18 strictly correlated dipoles in a harmonic dot

In the continuous plane, 18 dipoles have the angle-averaged density ρ of oscillator orbitals of unit length. By radial nodes and angular momentum, the occupations are 2 in (0, 0), 4 in (0, 1), 2 in (1, 0), 4 in (0, 2), 4 in (1, 1) and 2 in (0, 3). Pairs at distance d repel with w = 1/d³. V is the least mean repulsion of any plan, a joint distribution of the 18 positions with density ρ.

Bounds on V are rounded outwards (lower ones down, upper ones up), and percentages come from the printed numbers unless stated otherwise.

A first bound uses only ∫r²ρ = 2·1 + 4·2 + 2·3 + 4·3 + 4·4 + 2·4 = 52. As Σ_{i<j} d² = 18Σ|r_i|² − |Σr_i|², the mean d² of the 153 pairs is at most (2/17)·52 ≈ 6.12, and since w is falling and convex in d², V is at least 153 times w at that d²: V ≥ 10.1.

Upper bounds. The mean number N(r) within r is 1, 2, … at r = 0.482, 0.674, 0.827, 0.965, 1.10, 1.22, 1.34, 1.46, 1.57, 1.68, 1.78, 1.89, 2.00, 2.11, 2.25, 2.41, 2.64. Cut ρ into 1800 thin annuli of equal weight, deal them into 100 equally likely configurations, optimize each one's angles and rotate it at random. Placing dipoles at N(r) = t, 1 + t, 2 + t, … for 0 < t < 1 gives V ≤ 43.793, the zigzag t, 2 − t, 2 + t, 4 − t, 4 + t, … gives 43.506, and annealing the deal gives 42.956 (8 s).

Lower bounds. Suppose w ≥ g = u(r) + u(r′) + Σ_{l≤L} K_l(r, r′) cos lθ at all radii and mutual angles θ, where each kernel K_l is positive semidefinite. Summed over all pairs and self-pairs, its term is a sum of squared multipole moments, which average at least those of ρ (zero for l > 0). So V ≥ 17∫ρu + ½∬ρρK₀ − ½Σ∫ρK_l(r, r). A semidefinite program finds g in 20 radial splines, and interval arithmetic checks it everywhere, lowering it slightly where needed. Gaps to the best plan are relative to its repulsion:
L | unknowns | V ≥ | gap | time | g at r = r′ = 1.6
0 | 210 | 11.238 | 74% | 4 s | 0.0305
1 | 420 | 22.413 | 48% | 9 s | 0.0853 + 0.1036 cos θ
2 | 630 | 30.674 | 29% | 10 s | 0.1651 + 0.2526 cos θ + 0.1179 cos 2θ
3 | 840 | 36.261 | 16% | 10 s | 0.2618 + 0.4253 cos θ + 0.2635 cos 2θ + 0.1093 cos 3θ
4 | 1050 | 39.530 | 8.0% | 14 s | 0.3683 + 0.6161 cos θ + 0.4215 cos 2θ + 0.2365 cos 3θ + 0.0933 cos 4θ
6 | 1470 | 42.253 | 1.6% | 23 s | 0.5472 + 0.9298 cos θ + 0.6861 cos 2θ + 0.4538 cos 3θ + 0.2637 cos 4θ + 0.1268 cos 5θ + 0.0440 cos 6θ
8 | 1890 | 42.644 | 0.73% | 38 s | 0.6177 + 1.0494 cos θ + 0.7914 cos 2θ + 0.5424 cos 3θ + 0.3371 cos 4θ + 0.1865 cos 5θ + 0.0879 cos 6θ + 0.0317 cos 7θ + 0.0064 cos 8θ
12 | 2730 | 42.655 | 0.70% | 84 s | 0.6173 + 1.0483 cos θ + 0.7900 cos 2θ + 0.5425 cos 3θ + 0.3376 cos 4θ + 0.1866 cos 5θ + 0.0878 cos 6θ + 0.0322 cos 7θ + 0.0075 cos 8θ + 0.0008 cos 9θ + 0.0010 cos 10θ + 0.0013 cos 11θ + 0.0009 cos 12θ

So 42.655 ≤ V ≤ 42.956. What follows is uncertified. In the best plan, multipole fluctuations account for 4% of the unrounded gap (l = 0), 6% (l = 1), 7% (l = 2), 3% (l = 3), 6% (l = 4), 2% (l = 5) and 3% (l = 6). The rest is any other l, w − g on the plan's pairs, and discretization.

The bound's derivative approximates the Kantorovich potential v = δV/δρ; a trap −v would balance the repulsion. The last three columns are averages over the best plan, for a dipole at r and for the count within r:
r | N(r) | ρ | v − v(3.1) | outward force | distance to nearest neighbour | count's variance
0.22 | 0.20 | 1.3 | 11.8 | 0.99 | 0.86 | 0.2
0.38 | 0.61 | 1.4 | 11.6 | 2.0 | 0.90 | 0.2
0.75 | 2.48 | 1.4 | 10.2 | 5.0 | 0.89 | 0.3
1 | 4.27 | 1.2 | 8.87 | 6.1 | 0.87 | 0.4
1.2 | 5.83 | 1.1 | 7.67 | 6.4 | 0.92 | 0.2
1.5 | 8.38 | 0.95 | 5.80 | 6.5 | 0.96 | 0.3
1.7 | 10.23 | 0.89 | 4.57 | 6.0 | 1.0 | 0.3
1.9 | 12.12 | 0.78 | 3.46 | 5.1 | 1.1 | 0.6
2.1 | 13.89 | 0.63 | 2.49 | 4.2 | 1.1 | 0.2
2.3 | 15.37 | 0.45 | 1.70 | 3.5 | 1.2 | 0.5
2.8 | 17.43 | 0.12 | 0.420 | 1.7 | 1.4 | 0.5
3.1 | 17.83 | 0.038 | 0 | 1.1 | 1.6 | 0.2

How closely the rounded series for g follow w at r = r′ = 1.6 (rounded and not yet lowered, they can slightly exceed it):
θ | w | L = 1 | L = 2 | L = 4 | L = 12
15° | 13.7233 | 0.1854 | 0.5112 | 1.5423 | 2.8991
30° | 1.7602 | 0.1750 | 0.4428 | 1.0660 | 1.4728
45° | 0.5445 | 0.1586 | 0.3437 | 0.5434 | 0.5344
60° | 0.2441 | 0.1371 | 0.2325 | 0.1825 | 0.2289
75° | 0.1353 | 0.1121 | 0.1284 | 0.0421 | 0.1352
90° | 0.0863 | 0.0853 | 0.0472 | 0.0401 | 0.0845
105° | 0.0611 | 0.0585 | −0.0024 | 0.0577 | 0.0611
120° | 0.0470 | 0.0335 | −0.0202 | 0.0394 | 0.0471
150° | 0.0339 | −0.0044 | 0.0053 | −0.0012 | 0.0339
180° | 0.0305 | −0.0183 | 0.0304 | 0.0305 | 0.0304

Each program's dual is a relaxed pair distribution. In any plan 18 + 2⟨Σ_{i<j} cos lθ⟩ is a mean square, but these distributions need to keep it nonnegative only for l ≤ L:
l | L = 1 | L = 2 | L = 4 | L = 12 | plan
1 | 0.2 | 0.1 | 0.2 | 0.02 | 0.2
2 | −280 | 0.6 | 1.5 | 1.8 | 1.6
3 | 66 | −264 | 0.4 | 2.3 | 1.7
4 | 300 | 84 | 6 | 0.9 | 0.6
5 | −59 | 41 | −216 | 4 | 5
6 | −238 | 258 | 97 | 20 | 14